A lower bound from overlapping impurity models for a 12-site piece of the triangular lattice in the attractive Hubbard model

The sites, with one orbital each, lie on a triangular grid:

   1   2       3
 4   5   6   7   8
           9  10
        11  12

The 20 nearest-neighbour bonds are 1–2, 4–5–6–7–8, 9–10, 11–12, 1–4, 1–5, 2–5, 2–6, 3–7, 3–8, 6–9, 7–9, 7–10, 8–10, 9–11, 9–12 and 10–12. The Hamiltonian is H = −t Σ hᵢⱼ + U Σ nᵢ↑nᵢ↓, where hᵢⱼ = Σσ (c†ᵢσ cⱼσ + h.c.) hops along a bond. Here t = 1 and U = −3, so energies are in units of t.

We bound E₀, the lowest energy of this finite lattice model with six electrons, by writing H as small impurity models plus free electrons.

Bounds are rounded outwards (lower ones down, upper ones up, after a tiny safety margin that can shift even round values). Gaps and their percentages come from the printed numbers.

The one-electron levels are −3.707, −2.826, −1.732, −0.830, 0, 0.148, 0.833, 1, 1.539, 1.681, 1.732 and 2.162, so six free electrons close a shell below a gap of 0.902. The best determinant found gives −18.965 and a Lanczos vector of spin 0 over 48,400 determinants gives E₀ ≤ −19.765. The difference, 0.800, serves as the correlation energy.

Let P be the spin-summed density matrix of free electrons at a temperature τ. For τ = 0.5, the best of seven tried for single sites, the chemical potential is −1.37 and the occupations, each rounded from its full value, are 1.98, 1.90, 1.35, 0.51, 0.12, 0.09, 0.02 (×2), 0.01 and under 0.01 (×3). In P, site i is tied to just one other orbital, its bath fᵢ ∝ Σ Pᵢⱼcⱼ over j ≠ i. Since −3n↑n↓ = −1.5(n − 1)² − 1.5(n − 1), we take from H, for each site, the two-orbital piece −1.5(nᵢ − 1)² − vΣσ(c†ᵢσfᵢσ + h.c.) + a(nᵢ − 1) + b(Σσ f†ᵢσfᵢσ − 1), with fᵢ normalized. What remains has no interaction, and the lowest energies of all the parts add up to a lower bound, although the fᵢ overlap. A piece's lowest energy is taken over all electron numbers. Below, fᵢ is row i of 100P, rounded and without its smallest entries, for the first of the equivalent sites; v, a and b are tuned; and the slack is the piece's mean in the symmetry-averaged trial state less its bound.

sites | fᵢ ∝ | v | a | b | energy ≥ | slack
1 | 50c₅ + 40c₄ + 38c₂ + 18c₆ − 5c₁₀ − 4c₇ − 4c₉ − 3c₈ − 3c₁₂ − 2c₃ − 2c₁₁ | 0.77 | 0.48 | 0.11 | −2.5571 | 0.047
2 | 48c₅ + 38c₁ + 37c₆ + 23c₄ − 6c₁₀ + 5c₇ − 5c₈ + 5c₉ − 5c₁₂ − 3c₃ − 3c₁₁ | 0.71 | 0.56 | 0.22 | −2.4464 | 0.026
3, 11 | 42c₈ + 39c₇ + 17c₁₀ − 12c₁₁ − 10c₁₂ + 5c₆ − 3c₂ − 3c₅ − 2c₁ | 0.58 | 0.55 | 0.2 | −2.2577 | 0.041
4 | 40c₁ + 39c₅ + 23c₂ + 8c₆ − 4c₇ − 4c₉ − 2c₁₀ | 0.49 | 0.48 | 0.15 | −2.1301 | 0.020
5 | 50c₁ + 48c₂ + 39c₄ + 36c₆ − 5c₈ − 5c₁₀ − 5c₁₂ − 3c₃ + 3c₇ + 3c₉ − 3c₁₁ | 1.16 | 0.77 | 0.38 | −3.2456 | 0.025
6 | 37c₂ + 36c₅ + 29c₇ + 29c₉ + 18c₁ + 10c₁₀ + 8c₄ + 5c₃ + 5c₁₁ + 4c₈ + 4c₁₂ | 0.47 | 0.08 | −0.07 | −1.9900 | 0.106
7, 9 | 46c₈ + 39c₃ + 38c₁₀ + 31c₉ + 29c₆ + 7c₁₂ + 5c₂ − 4c₁ − 4c₄ + 3c₅ | 0.72 | 0.53 | 0.36 | −2.3973 | 0.086
8, 12 | 46c₇ + 42c₃ + 32c₁₀ − 10c₁₁ + 7c₉ − 5c₂ − 5c₅ + 4c₆ − 3c₁ − 2c₁₂ | 0.55 | 0.39 | 0.22 | −2.1181 | 0.079
10 | 38c₇ + 38c₉ + 32c₈ + 32c₁₂ + 17c₃ + 17c₁₁ + 10c₆ − 6c₂ − 5c₁ − 5c₅ − 2c₄ | 0.76 | 0.41 | −0.02 | −2.5712 | 0.056

The 12 pieces add up to at least −28.4866. H's one-body matrix less theirs has eigenvalues e = −2.315, −1.201, −1.133, −1.132, −1.128, −1.121, −1.008, −0.321, 0.001, 0.080, 0.373 and 0.856, and the remainder is Σ e(n − 1) over those orbitals, plus (U/2)(6 − 12) = 9. With 6 electrons Σ e(n − 1) is at least −1.249, so E₀ ≥ 9 − 1.249 − 28.4866 = −20.7356. The 12 pieces' slacks add up to 0.692, which is 71% of the 0.9706 between this and the upper bound. The pieces take so much hopping that the gap at the Fermi level shrinks from 0.902 to almost nothing in the remainder.

With P unrounded, τ sets how far the baths reach. A piece can also be a bond with its baths (orthogonalized to it and each other), any one-body terms and tuned shares of U. Each bound is found and verified in about 0.3 s for sites and 2.6 s for bonds, and gaps are shares of the correlation energy.

τ | neighbours' share of Σ Pᵢⱼ², i ≠ j | E₀ ≥ from 12 sites | gap | E₀ ≥ from 20 bonds | gap
0.1 | 84% | −21.267 | 188% | −20.126 | 45%
0.2 | 86% | −21.015 | 156% | −20.128 | 45%
0.3 | 89% | −20.803 | 130% | −20.149 | 48%
0.5 | 92% | −20.726 | 120% | −20.129 | 46%
0.7 | 94% | −20.766 | 125% | −20.095 | 41%
1 | 96% | −20.870 | 138% | −20.093 | 41%
2 | 98% | −20.976 | 151% | −20.145 | 48%

Without baths, the bounds and gaps are −25.531 (721%) for sites, −22.772 (376%) for bonds, −21.531 (221%) for triples and −20.835 (134%) for connected sets of four. At best, −20.093 ≤ E₀ ≤ −19.765. At other U, the best of those temperatures give:

U | best determinant | E₀ ≤ | τ | E₀ ≥ from sites | gap | τ | E₀ ≥ from bonds | gap
−0.5 | −16.9285 | −16.9482 | 0.1 | −16.9776 | 149% | 0.1 | −16.9575 | 47%
−1 | −17.329 | −17.410 | 0.1 | −17.542 | 163% | 0.1 | −17.448 | 47%
−2 | −18.139 | −18.481 | 0.3 | −19.010 | 155% | 0.1 | −18.638 | 46%
−4 | −19.849 | −21.275 | 0.7 | −22.596 | 93% | 1 | −21.737 | 32%
−8 | −27.574 | −29.381 | 2 | −30.982 | 89% | 2 | −30.054 | 37%